A strict-correlation bound on the ground state of two electrons hopping on 10 sites of a triangular lattice

A finite lattice model has two spin-polarized electrons, at most one per site. Along two unit vectors at 60°, the sites are A (3,0), B (4,0), C (5,0), D (2,1), E (4,1), F (2,2), G (3,2), H (1,3), J (2,3), K (0,4):

    A B C
   D   E
    F G
   H J
  K

The Coulomb pair energy 120/r is rounded to w = 120, 69, 60, 45, 40, 33, 30, 26 at squared distances r² = 1, 3, 4, 7, 9, 13, 16, 21. A trap 24r² around F gives the rounded site energies v = A 72, B 96, C 168, D 24, E 72, F 0, G 24, H 24, J 24, K 96. With n_i counting the particles on site i, the Hamiltonian is Ĥ = T + Σ v_i n_i + W, where W is the total repulsion and T hops with amplitude −t = −10 along the bonds AB, AD, BC, BE, CE, DF, EG, FG, FH, FJ, GJ, HJ, HK. E₀ is its lowest eigenvalue.

Bounds are rounded outwards (lower ones down, upper ones up). Gaps come from the printed numbers.

The pair energies are
    B   C   D   E   F   G   H   J   K
A 120  60 120  69  69  60  45  45  33
B     120  69 120  60  69  40  45  30
C          45 120  45  60  33  40  26
D              60 120  69  69  60  45
E                  69 120  45  60  33
F                     120 120 120  60
G                          69 120  45
H                             120 120
J                                  69

Upper bounds. Without hopping, the best configuration (list of occupied sites) is DJ, with repulsion 60 and site energy 48, so E₀ ≤ 108. A trial vector from diagonalizing 45 states gives E₀ ≤ 86.37, with ⟨n⟩ = A 0.10, B 0.003, C 4×10⁻⁵, D 0.86, E 0.005, F 0.14, G 0.18, H 0.20, J 0.51, K 0.004. Gaps are relative to the 21.63 that hopping gains.

Lower bounds. For any potential u, Ĥ = (T + Σ (v_i + u_i) n_i) + (W − Σ u_i n_i). The first part describes free fermions, and is at least the sum of its lowest filled levels, which are rounded down here. The second is classical, and is at least its minimum over the 45 configurations.
1. Take u = 0. The filled levels sum to −14.89 + 17.03 = 2.14. The classical minimum is 26, at CK. So E₀ ≥ 28.14 (gap 269%).
2. Take u = −v, which leaves bare hopping. The filled levels sum to −29.02 − 21.71 = −50.73. The classical minimum is 60 + 48 = 108, at DJ. So E₀ ≥ 57.27 (gap 135%).
3. Take the mean field of the trial occupations, Σ_{j≠i} w_ij ⟨n_j⟩, rounded and shifted: u = (70, 38, 4, 0, 44, 132, 72, 69, 33, 32). The filled levels sum to 22.17 + 49.75 = 71.92. The classical minimum is 69 − 202 = −133, at AF. So E₀ ≥ −61.08 (gap 682%).
4. Maximize over u, which is Kohn–Sham theory with the strictly correlated functional, and round: u = (24, 15, 0, 58, 24, 92, 58, 58, 49, 15). The filled levels sum to 53.69 + 74.13 = 127.82. The classical minimum is 69 − 116 = −47, at AF (tied with BF, CF, DG, DH, DJ, EF, FK and GH). So E₀ ≥ 80.82 (gap 26%).

Before u is rounded, mixtures of the free ground states and of the classical minima share one density, A 0.18, B 0.02, C 0.0006, D 0.68, E 0.02, F 0.23, G 0.18, H 0.19, J 0.50, K 0.01 (uncertified; rounding makes them total 2.01). The determinant of the filled levels is itself a trial state, with energy at most 89.5. The gap of 5.55 has two sources: the trial vector lies 1.70 above step 4's sum of levels and 3.85 above its classical minimum. Eight of the vector's likeliest configurations are
configuration | repulsion W | Σu | W − Σu above its minimum | probability
DJ | 60 | 107 | 0 | 0.445
DH | 69 | 116 | 0 | 0.167
DG | 69 | 116 | 0 | 0.158
DF | 120 | 150 | 17 | 0.079
AJ | 45 | 73 | 19 | 0.041
FJ | 120 | 141 | 26 | 0.023
AH | 45 | 82 | 10 | 0.022
AF | 69 | 116 | 0 | 0.020

Changing the hopping, with u optimized anew and each gap relative to that hopping's gain:
t | E₀ ≥, with u = 0 | E₀ ≥, best u | E₀ ≤ | gap
2 | 46.9 | 106.14 | 106.75 | 49%
8 | 33.7 | 88.19 | 92.73 | 30%
10 | 28.1 | 80.82 | 86.37 | 26%
20 | −4.5 | 41.39 | 49.78 | 14%
80 | −270.0 | −243.71 | −234.78 | 2.6%
200 | −872.5 | −848.04 | −839.58 | 0.89%